A moment hierarchy for spins 1 on a trivalent cage of 3 quadrilaterals, 6 pentagons and 4 hexagons

All 22 sites have spin s = 1. H = Σ J Sᵢ·Sⱼ over 33 bonds:
J = 1 on the path 1–2–…–22, 1–8, 1–10, 2–5, 3–12, 4–14, 6–16, 7–17, 9–19, 11–20, 13–21, 15–22, 18–22
It has 3.1×10¹⁰ states and 6 site symmetries. Enclose its ground-state energy E₀.

Bounds are rounded outwards (lower ones down, upper ones up). Gaps and percentages come from the printed bounds.

Luttinger–Tisza. As a matrix, J + diag(μ) ⪰ 0 for μ = 2.98 on {1,2,5,6,7,8}, 2.83 on {3,4,9,10,16,17}, 2.25 on {11,12,14,15,18,19}, 1.87 on {13,20,22} and 2.51 on {21}. Then H + ½Σ μSᵢ² is a sum of squares, and E₀ ≥ −½Σ μ s(s+1) = −½(6×2.98×2 + 6×2.83×2 + 6×2.25×2 + 3×1.87×2 + 2.51×2) ≥ −56.480. With s² instead, unentangled states have ⟨H⟩ ≥ −28.240.

Or split H into solvable pieces and their symmetry images, and add up the minima. S(A) sums the spins on the sites A:
  0.5 S₁·S(2,8,10) ≥ −0.5×1×(3 + 1) = −2; likewise S₂·S(1,3,5), S₅·S(2,4,6), S₆·S(5,7,16), S₇·S(6,8,17) and S₈·S(1,7,9)
  0.5 S₃·S(2,4,12) ≥ −0.5×1×(3 + 1) = −2 [6 images]
  0.5 S₁₁·S(10,12,20) ≥ −0.5×1×(3 + 1) = −2 [6 images]
  0.5 S₁₃·S(12,14,21) ≥ −0.5×1×(3 + 1) = −2; likewise S₂₀·S(11,19,21) and S₂₂·S(15,18,21)
  0.5 S₂₁·S(13,20,22) ≥ −0.5×1×(3 + 1) = −2
Pairs in several pieces get their full J: 2×0.5 = 1 on 1–2, 1–8, 1–10, 3–4, 3–12, 11–12, 11–20, 13–21 (and pairs equivalent by symmetry). So E₀ ≥ −6×2 − 6×2 − 6×2 − 3×2 − 2 = −44. Luttinger–Tisza's optimum would make 0.5 S₁·S(2,8,10) ≈ −2.98, below its minimum.

Singlets on 1–10, 2–5, 3–12, 4–14, 6–16, 7–8, 9–19, 11–20, 13–21, 15–22, 17–18 give E₀ ≤ −11×2 = −22.

Matrix-product states of spin 0 keeping 10, 30, 100 and 300 multiplets (36 s) certify E₀ ≤ −35.726, −36.420, −36.717 and −36.771. From below, minimize ⟨H⟩ over moments that obey ⟨O†O⟩ ≥ 0 for O in a growing span of operators, and two commutator conditions that any ground state meets. Quadratics are Sᵢ·Sⱼ, Sᵢ×Sⱼ and the symmetric traceless tensors SᵢᵃSⱼᵇ (also with i = j). Gaps are relative to the best trial energy, −36.771:
  the identity and the 22 spins, which is Luttinger–Tisza with the best μ (44 moments, <0.1 s): E₀ ≥ −56.412, gap 53%
  + quadratics on the 33 bonds (471 moments, 0.1 s): E₀ ≥ −39.315, gap 6.9%
  + quadratics on 93 pairs within distance 2 (2097 moments, 4 s): E₀ ≥ −38.993, gap 6.0%
  + ⟨[H, Sᵢ·Sⱼ×Sₖ]⟩ = 0 on connected sites (2097 moments, 4 s): E₀ ≥ −38.983, gap 6.0%
  + ⟨[O†, [H, O]]⟩ ≥ 0 on bonds (2097 moments, 6 s): E₀ ≥ −38.961, gap 6.0%
So −1.7710 ≤ E₀/22 ≤ −1.6714. Entanglement gains at least −28.24 + 36.771 = 8.531, and the enclosure's width, 2.19, is 26% of that.

The quadratics gain 17.419 in reaching −38.993. That bound falls to −40.307 (8% of the gain lost) without Sᵢ·Sⱼ, falls to −47.992 (52% of the gain lost) without Sᵢ×Sⱼ and falls to −38.998 (under 1% of the gain lost) without the tensors.

Uncertified mean ⟨Sᵢ·Sⱼ⟩ in the last relaxation (trial state in brackets), for 48 of the 231 pairs:
  distance 1: −1.220 (−1.193) on 3 pairs like 1–2, −1.269 (−1.245) on 3 pairs like 1–8, −1.294 (−1.264) on 6 pairs like 1–10, −1.212 (−1.198) on 3 pairs like 3–4, −1.135 (−1.103) on 6 pairs like 3–12, −1.202 (−1.106) on 3 pairs like 11–12, −1.049 (−0.865) on 6 pairs like 11–20
  distance 2: 0.795 (0.804) on 6 pairs like 1–3
  distance 3: −0.741 (−0.735) on 6 pairs like 1–4
  distance 4: 0.094 (0.058) on 6 pairs like 1–13
The pieces' gap of 20% arises as the trial state's unrounded correlations give 0.5 S₁·S(2,8,10) ≈ −1.85 against −2, 0.5 S₃·S(2,4,12) ≈ −1.78 against −2, 0.5 S₁₁·S(10,12,20) ≈ −1.54 against −2, 0.5 S₁₃·S(12,14,21) ≈ −1.39 against −2 and 0.5 S₂₁·S(13,20,22) ≈ −1.57 against −2.

With ⟨H⟩ at most the trial energy, quadratics and commutators certify that in any ground state ⟨Sᵢ·Sⱼ⟩, averaged over the 6 pairs like 11–20, is in [−1.404, −0.291], out of [−2, 1]. Likewise S(S+1) ≤ 21, so the total spin is at most 4.